Casimir bounds for a Heisenberg magnet in a field on an infinite chain of linked triangles

Site i has spin sᵢ and spin vector Sᵢ (ħ = 1). H is the sum of h over all shifts of the site numbers by multiples of 3. Enclose the ground-state energy per cell, e₀, for
  (a) h = 2S₁·S₂ + S₁·S₃ + 2S₂·S₃ + S₃·S₄ − (3/2)(S₁ᶻ + S₂ᶻ + S₃ᶻ), with all spins 1/2
  (b) h = 3S₁·S₂ + 2S₁·S₃ + 2S₂·S₃ + 2S₃·S₄ − 3(S₁ᶻ + S₂ᶻ + S₃ᶻ), with spin 1 on sites 1 and 2; 1/2 on site 3

Bounds are rounded outwards (lower ones down, upper ones up). Percentages come from the rounded numbers as printed.

(a) Giving each term its own lowest eigenvalue, e₀ ≥ −27/4. Larger blocks can do better, and the addition of angular momenta solves some of them. Translates of a term count as the same term.

If the spins of two groups of sites add up to p ≥ q, the scalar product of their spin vectors is at least −q(p + 1). Two groups of sites whose spins add up to p and q have, at total spin S, a scalar product of at least [S(S+1) − p(p+1) − q(q+1)]/2. When a block's field μ equals one of its allowed values of S, S(S+1)/2 − μS is least there. Allowing single bonds to take shares of the field, write h as the sum of the left sides in
  (1/4)S₄·S₃ ≥ −(1/4)·(1/2)·(3/2) = −3/16
  (3/4)[S₄·S₃ − (S₃ + S₄)ᶻ] ≥ (3/4)[(2 − 2·(3/4))/2 − 1] = −9/16
  (5/4)S₁·S₂ ≥ −(5/4)·(1/2)·(3/2) = −15/16
  (3/4)[S₁·S₂ − (S₁ + S₂)ᶻ] ≥ −9/16
  S₁·S₃ ≥ −(1/2)·(3/2) = −3/4
  (5/4)S₂·S₃ ≥ −15/16
  (3/4)[S₂·S₃ − (S₂ + S₃)ᶻ] ≥ −9/16
The shared terms add up: 1/4 + 3/4 = 1 for S₃·S₄; −3/4 − 3/4 = −3/2 for S₁ᶻ, S₃ᶻ, S₂ᶻ; 5/4 + 3/4 = 2 for S₁·S₂, S₂·S₃. So e₀ ≥ −9/2 = −4.5.

Allowing stars (a site with some of its neighbours), write h as the sum of the left sides in
  (3/8)[S₄·S₃ − (S₃ + S₄)ᶻ] ≥ (3/8)[(2 − 2·(3/4))/2 − 1] = −9/32
  (3/4)[S₁·S₂ − (S₁ + S₂)ᶻ] ≥ −9/16
  (3/8)[S₁·S₃ − (S₁ + S₃)ᶻ] ≥ −9/32
  (3/4)[S₂·S₃ − (S₂ + S₃)ᶻ] ≥ −9/16
  (5/16)S₄·(S₃ + S₅ + S₆) ≥ −(5/16)·(1/2)·(5/2) = −25/64
  (15/16)S₂·(S₁ + S₃) ≥ −(15/16)·(1/2)·2 = −15/16
  (5/16)S₃·(S₁ + S₂ + S₄) ≥ −25/64
Here 3/8 + 5/16 + 5/16 = 1 for S₃·S₄, S₁·S₃; −3/8 − 3/4 − 3/8 = −3/2 for S₁ᶻ; −3/8 − 3/8 − 3/4 = −3/2 for S₃ᶻ; 3/4 + 5/16 + 15/16 = 2 for S₁·S₂; −3/4 − 3/4 = −3/2 for S₂ᶻ; 3/4 + 15/16 + 5/16 = 2 for S₂·S₃. So e₀ ≥ −109/32 ≥ −3.4063.

Over all pairs of a group with total spin S, Σ Sᵢ·Sⱼ = [S(S+1) − Σ sᵢ(sᵢ+1)]/2. Allowing fully connected groups, write h as the sum of the left sides in
  (3/4)[S₄·S₃ − (S₃ + S₄)ᶻ] ≥ −9/16
  (3/4)[S₁·S₂ − (S₁ + S₂)ᶻ] ≥ −9/16
  (3/4)[S₂·S₃ − (S₂ + S₃)ᶻ] ≥ −9/16
  (1/8)S₄·(S₃ + S₅) ≥ −(1/8)·(1/2)·2 = −1/8
  (1/8)S₂·(S₁ + S₃) ≥ −1/8
  (1/8)S₃·(S₂ + S₄) ≥ −1/8
  S₁·S₂ + S₁·S₃ + S₂·S₃ ≥ (3/4 − 3·(3/4))/2 = −3/4
Here 3/4 + 1/8 + 1/8 = 1 for S₃·S₄; −3/4 − 3/4 = −3/2 for S₁ᶻ, S₃ᶻ, S₂ᶻ; 3/4 + 1/8 + 1/8 + 1 = 2 for S₁·S₂, S₂·S₃. So e₀ ≥ −45/16 = −2.8125.

For an upper bound, take the state, repeated every three sites, with
  S₁ + S₃ (spin 1) and S₂ coupled to spin 1/2 up, with scalar product −1 and ⟨S₁ᶻ⟩ = ⟨S₃ᶻ⟩ = 1/3, ⟨S₂ᶻ⟩ = −1/6
In a group of sites at its largest spin p, Sᵢ acts as sᵢ/p times the group's spin, and an inner bond gives sᵢsⱼ. The moments follow from a rule: if spins p and q are coupled to total spin S with Sᶻ = S, the first has the mean z component [S(S+1) + p(p+1) − q(q+1)]/(2S + 2). A bond between separate factors of the state gives ⟨Sᵢᶻ⟩⟨Sⱼᶻ⟩. This gives ⟨h⟩ = 2·(−1/2) + 1/4 + 2·(−1/2) + (1/3)·(1/3) − (3/2)·(1/2) = −43/18 ≤ −2.3888.

Hence −2.8125 ≤ e₀ ≤ −2.3888, a gap of 18% of the trial energy's depth below the spectrum's mean (at 0). A ring of 12 sites gives −2.436 (uncertified).

(b) Term by term, e₀ ≥ −39/2.

Allowing single bonds to take shares of the field, write h as the sum of the left sides in
  S₄·S₃ ≥ −(1/2)·2 = −1
  S₄·S₃ − (3/2)(S₃ + S₄)ᶻ ≥ (15/4 − 2 − 3/4)/2 − 9/4 = −7/4
  (3/2)S₁·S₂ ≥ −(3/2)·1·2 = −3
  (3/2)[S₁·S₂ − (S₁ + S₂)ᶻ] ≥ (3/2)[(2 − 2·2)/2 − 1] = −3
  2S₁·S₃ ≥ −2·(1/2)·2 = −2
  S₂·S₃ ≥ −1
  S₂·S₃ − (3/2)(S₂ + S₃)ᶻ ≥ −7/4
Here 1 + 1 = 2 for S₃·S₄, S₂·S₃; −1·(3/2) − 3/2 = −3 for S₁ᶻ; −1·(3/2) − 1·(3/2) = −3 for S₃ᶻ; 3/2 + 3/2 = 3 for S₁·S₂; −3/2 − 1·(3/2) = −3 for S₂ᶻ. So e₀ ≥ −27/2 = −13.5.

Allowing stars, write h as the sum of the left sides in
  (1/3)[S₄·(S₃ + S₅) − (3/2)(S₃ + S₄ + S₅)ᶻ] ≥ (1/3)[(15/4 − 2 − 15/4)/2 − 9/4] = −13/12
  (1/3)[S₁·(S₂ + S₃) − (3/2)(S₁ + S₂ + S₃)ᶻ] ≥ −13/12
  S₄·(S₃ + S₅ + S₆) ≥ −1·3 = −3
  (4/3)[S₂·(S₁ + S₃) − (3/2)(S₁ + S₂ + S₃)ᶻ] ≥ (4/3)[(15/4 − 2 − 15/4)/2 − 9/4] = −13/3
  (2/3)S₃·(S₁ + S₂ + S₄) ≥ −(2/3)·(1/2)·4 = −4/3
Here 1/3 + 1 + 2/3 = 2 for S₃·S₄, S₁·S₃; 1/3 + 1/3 + 1 + 4/3 = 3 for S₁·S₂; −(1/3)·(3/2) − (1/3)·(3/2) − (4/3)·(3/2) = −3 for S₁ᶻ, S₃ᶻ, S₂ᶻ; 4/3 + 2/3 = 2 for S₂·S₃. So e₀ ≥ −65/6 ≥ −10.8334.

Allowing fully connected groups, write h as the sum of the left sides in
  S₄·S₃ ≥ −1
  S₄·(S₃ + S₅) ≥ −1·(5/2) = −5/2
  2[S₁·S₂ + S₁·S₃ + S₂·S₃ − (3/2)(S₁ + S₂ + S₃)ᶻ] ≥ 2[(15/4 − 2·2 − 3/4)/2 − 9/4] = −11/2
Here 1 + 1 = 2 for S₃·S₄; 1 + 2 = 3 for S₁·S₂; −2·(3/2) = −3 for S₁ᶻ, S₂ᶻ, S₃ᶻ. So e₀ ≥ −9.

For an upper bound, take the state, repeated every three sites, with
  S₄ and S₃ + S₅ (spin 3/2) coupled to spin 1/2 up, with scalar product −5/2 and ⟨S₃ᶻ⟩ = 5/18, ⟨S₄ᶻ⟩ = −1/3, ⟨S₅ᶻ⟩ = 5/9
This gives ⟨h⟩ = 3·(−5/3) + 2·(−1/3)·(5/18) + 2·(5/9)·(5/18) + 2·(−5/6) − 3·(1/2) = −1303/162 ≤ −8.0432.

Hence −9 ≤ e₀ ≤ −8.0432, a gap of 12% of the trial energy's depth below the spectrum's mean (at 0). A ring of 9 sites gives −8.191.